Gap of an XYZ ferromagnet at its factorizing field on the ruby lattice 3.4.6.4

Spins ½ sit on the ruby lattice 3.4.6.4 (each site has 2 hexagon bonds and 2 triangle bonds). H sums a term h over the bonds: P + (3/2)Q on hexagon bonds and P + Q on triangle bonds, where P projects on |↑↑⟩ − 2|↓↓⟩ and Q on the singlet. Bound the least nonzero level Δ in the limit of large tori.

All bounds are rounded outwards (lower ones down, upper ones up). The percentage width comes from the printed bounds.

In Pauli matrices, h = 5/8 − (23/40)XX′ − (7/40)YY′ − (1/8)ZZ′ − (3/20)(Z + Z′) on hexagon bonds and h = 1/2 − (9/20)XX′ − (1/20)YY′ − (3/20)(Z + Z′) on triangle bonds. The two uniform products of |↑⟩ ± (√2/2)|↓⟩ have zero energy, and overlap by 1/3 per site.

Upper bounds. Call one ground state's spin 0 and the orthogonal spin 1. Then h on hexagon bonds gives 01 the energy 23/20 and 11 the energy 1/5, with amplitude −7/20 for 01 ↔ 10 and −√2/5 for 01 ↔ 11; h on triangle bonds gives 01 the energy 9/10 and 11 the energy 1/5, with amplitude −1/10 for 01 ↔ 10 and −√2/5 for 01 ↔ 11. Waves of a few flips become orthogonal to both ground states on large tori. One flip spread evenly over all sites costs 2 × 4/5 + 2 × 4/5 = 16/5. The normalized uniform waves of one flip, two on hexagon bonds and two on triangle bonds have the matrix [[16/5,−2√2/5,−2√2/5], [−2√2/5,61/10,0], [−2√2/5,0,32/5]], whose lowest level gives Δ ≤ 3.01. Bloch waves of all configurations within 1, 2, 3 moves of one flip (18, 74, 329 per cell, 0.1 s) give 3.01, 2.98, 2.97, and 91.2% of the best one's weight is on single flips. Allowing up to 4 moves gains nothing in the first 3 digits.

Lower bounds come from H² ≥ γH. In H², products of disjoint bonds are ≥ 0, and adjacent ones obey {h,h′} ≥ −c(h + h′), with c set by the worse parity sector of three spins:
hexagon then hexagon, on ↓↑↑, ↑↓↑, ↑↑↓, ↓↓↓: h + h′ = [[19,−15,0,−8], [−15,30,−15,0], [0,−15,19,−8], [−8,0,−8,32]]/20, {h,h′} = [[120,−285,289,−248], [−285,450,−285,240], [289,−285,120,−248], [−248,240,−248,512]]/400, c = 169/380
hexagon then triangle, on ↓↑↑, ↑↓↑, ↑↑↓, ↓↓↓: h + h′ = [[19,−15,0,−8], [−15,25,−10,0], [0,−10,14,−8], [−8,0,−8,32]]/20, {h,h′} = [[60,−105,107,−124], [−105,150,−95,100], [107,−95,40,−104], [−124,100,−104,256]]/200, c = 0.3559 ≤ 0.356
triangle then triangle, on ↑↑↑, ↓↓↑, ↓↑↓, ↑↓↓: h + h′ = [[4,−4,0,−4], [−4,13,−5,0], [0,−5,10,−5], [−4,0,−5,13]]/10, {h,h′} = [[8,−28,40,−28], [−28,80,−65,41], [40,−65,50,−65], [−28,41,−65,80]]/100, c = 3/10
Also h ≤ h² ≤ (3/2)h on hexagon bonds and h² = h on triangle bonds. So the weakest bonds, the hexagon ones, are left with γ = 1 − 4 × 0.356 − 2 × 169/380 ≈ −1.3, which proves nothing.

Knabe's argument squares the star of bonds at each site, which counts each adjacent pair once and each h² twice. The star of 4 has gap ≥ 0.793. Then the weakest bonds, the hexagon ones, are left with γ = 0.793 + 0.793 − 3/2, and Δ ≥ 0.086.
The triangles of bonds have gap 7/5. Square each instead, correct the count of h², and pay c for the adjacent pairs left over. Then the weakest bonds, the hexagon ones, are left with γ = 1 − 4 × 0.356 − 2 × 169/380 ≈ −1.3, which proves nothing.

A semidefinite program instead splits H² − γH, sharing out its nearby products and each P and Q among clusters so that every cluster's operator is ≥ 0:
clusters added | shapes so far | unknown weights | Δ ≥ | seconds
three connected sites | 4 | 12 | fails (≈ −0.47) | 0.02
a site with its neighbours and all their mutual bonds | 5 | 24 | 0.703 | 0.09
loops of 3, 4 and 6 sites | 7 | 36 | 1.35 | 0.2
all connected sets of 4 | 16 | 113 | 1.35 | 0.3
all connected sets of 5 | 42 | 484 | 1.57 | 1
Without the products of disjoint bonds, the last row would give 0.672.

So 1.57 ≤ Δ ≤ 2.97, a width of 47% of the upper bound.